Critical couplings of the well r e^(−r²), from Birman–Schwinger traces

In the continuum in three dimensions, H = −∇² − g v(r) (ħ = 1, mass ½), with v(r) = r e^(−r²). Bound states with ℓ = 3 appear at couplings g₁ < g₂ < …. Bound the first two from the sums Tₙ = Σⱼ gⱼ⁻ⁿ, then repeat for ℓ = 4 and for ℓ = 5.

Bounds are rounded outwards (lower ones down, upper ones up). Percentages come from the printed numbers.

At zero energy the radial function is r³f, with f″ + 8f′/r = −g v f and f(0) = 1. It decays when the Jost function D(g) = f(∞) vanishes. Expanding f = Σ(−g)ⁿfₙ gives f₀ = 1 and fₙ₊₁(r) = ∫₀^r s v(s) [1 − (s/r)⁷] fₙ(s) ds/7, and these nested integrals were enclosed with piecewise Taylor polynomials in 0.4 s. With D = Σ(−g)ⁿdₙ:

d₁ = ∫ r v dr/7 = √π/28 ≈ 0.06330192
d₂ ≈ 0.001657821, d₃ ≈ 0.00002457006, d₄ ≈ 2.365823×10⁻⁷, d₅ ≈ 1.604537×10⁻⁹, d₆ ≈ 8.090366×10⁻¹²

Decimals are shown rounded, and later steps use unrounded values. D is the determinant Π(1 − g/gⱼ) of a positive kernel, so T₁ = d₁, T₂ = d₁T₁ − 2d₂, and so on by Newton's identities:

T₂ ≈ 0.0040071335 − 0.0033156420 ≈ 0.0006914915
T₃ ≈ 0.000043772742 − 0.000104943257 + 0.000073710173 ≈ 0.00001253966
T₄ ≈ 7.937844×10⁻⁷ − 1.1463691×10⁻⁶ + 1.5553319×10⁻⁶ − 9.463291×10⁻⁷ ≈ 2.564181×10⁻⁷
T₅ ≈ 5.479808×10⁻⁹, T₆ ≈ 1.193207×10⁻¹⁰

Positivity means Tₙ^(−1/n) < g₁ < Tₙ₋₁/Tₙ. By Bonferroni's inequalities, the first zero of D cut off at order n is a lower bound for odd n and an upper one for even n. A validated node count gives 45.183 < g₁ < 45.184, and brackets give each printed bound's relative error, from the middle of that interval.

n | Tₙ^(−1/n) | Tₙ₋₁/Tₙ | zero at order n
1 | 15.7 (65%) | none | 15.7 (65%)
2 | 38.0 (16%) | 91.6 (103%) | none
3 | 43.0 (4.8%) | 55.2 (22%) | 27.5 (39%)
4 | 44.43 (1.7%) | 49.0 (8.4%) | none
5 | 44.90 (0.63%) | 46.8 (3.6%) | 38.7 (14%)
6 | 45.06 (0.27%) | 45.93 (1.7%) | none

Four traces also define a 2×2 Ritz problem, (T₁ − gT₂)(T₃ − gT₄) = (T₂ − gT₃)², or g² − 376.7552g + 15727.79 = 0. Its roots G₁ ≈ 47.8133 and G₂ ≈ 328.94 give g₁ ≤ 47.9, 1.4 times closer than T₃/T₄, and g₂ ≤ 329. Taking G₂⁻⁴ ≈ 8.54×10⁻¹¹ out of T₄ raises that trace's bound from 44.4388 to g₁ ≥ 44.4425, which removes 0.50% of its error. Taking G₁⁻³ ≈ 9.1486×10⁻⁶ out of T₃ gives g₂ ≥ 66.5, which is 27% below the node count's g₂ ≈ 91.380.

For ℓ = 4, the kernel is [1 − (s/r)⁹]/9:
d₁ = ∫ r v dr/9 = √π/36 ≈ 0.04923483
d₂ ≈ 0.001046222, d₃ ≈ 0.00001298870, d₄ ≈ 1.073620×10⁻⁷
T₂ ≈ 0.0024240684 − 0.0020924446 ≈ 0.0003316238
T₃ ≈ 0.00001632744111 − 0.00005151057639 + 0.00003896609377 ≈ 3.782958×10⁻⁶
T₄ ≈ 1.86253315×10⁻⁷ − 3.46952215×10⁻⁷ + 6.39496324×10⁻⁷ − 4.29447948×10⁻⁷ ≈ 4.934948×10⁻⁸
Then g² − 571.9580g + 37124.40 = 0, so 67.0 ≤ g₁ ≤ 74.7 and, from T₃, 89 ≤ g₂ ≤ 498.

For ℓ = 5, the kernel is [1 − (s/r)¹¹]/11:
d₁ = ∫ r v dr/11 = √π/44 ≈ 0.04028304
d₂ ≈ 0.0007195943, d₃ ≈ 7.675674×10⁻⁶, d₄ ≈ 5.548525×10⁻⁸
T₂ ≈ 0.0016227235 − 0.0014391887 ≈ 0.0001835348
T₃ ≈ 7.393339×10⁻⁶ − 0.000028987449 + 0.000023027021 ≈ 1.432911×10⁻⁶
T₄ ≈ 5.772202×10⁻⁸ − 1.320706×10⁻⁷ + 3.091995×10⁻⁷ − 2.219410×10⁻⁷ ≈ 1.290992×10⁻⁸
Then g² − 813.0110g + 76021.99 = 0, so 93.8 ≤ g₁ ≤ 107.9 and, from T₃, 116 ≤ g₂ ≤ 706.

In these two cases node counts give g₁ ≈ 68.976 and 97.632, and g₂ ≈ 123.64 and 160.76, so g₂/g₁ goes from 2.02 to 1.79 and 1.65. Bargmann's 1/T₁ now falls short of g₁ by 71% and 75%, and T₂^(−1/2) by 20% and 24%. These intervals don't order the second ℓ = 3 level and the first ℓ = 5 level, which the node count puts at g ≈ 91.380 and 97.632.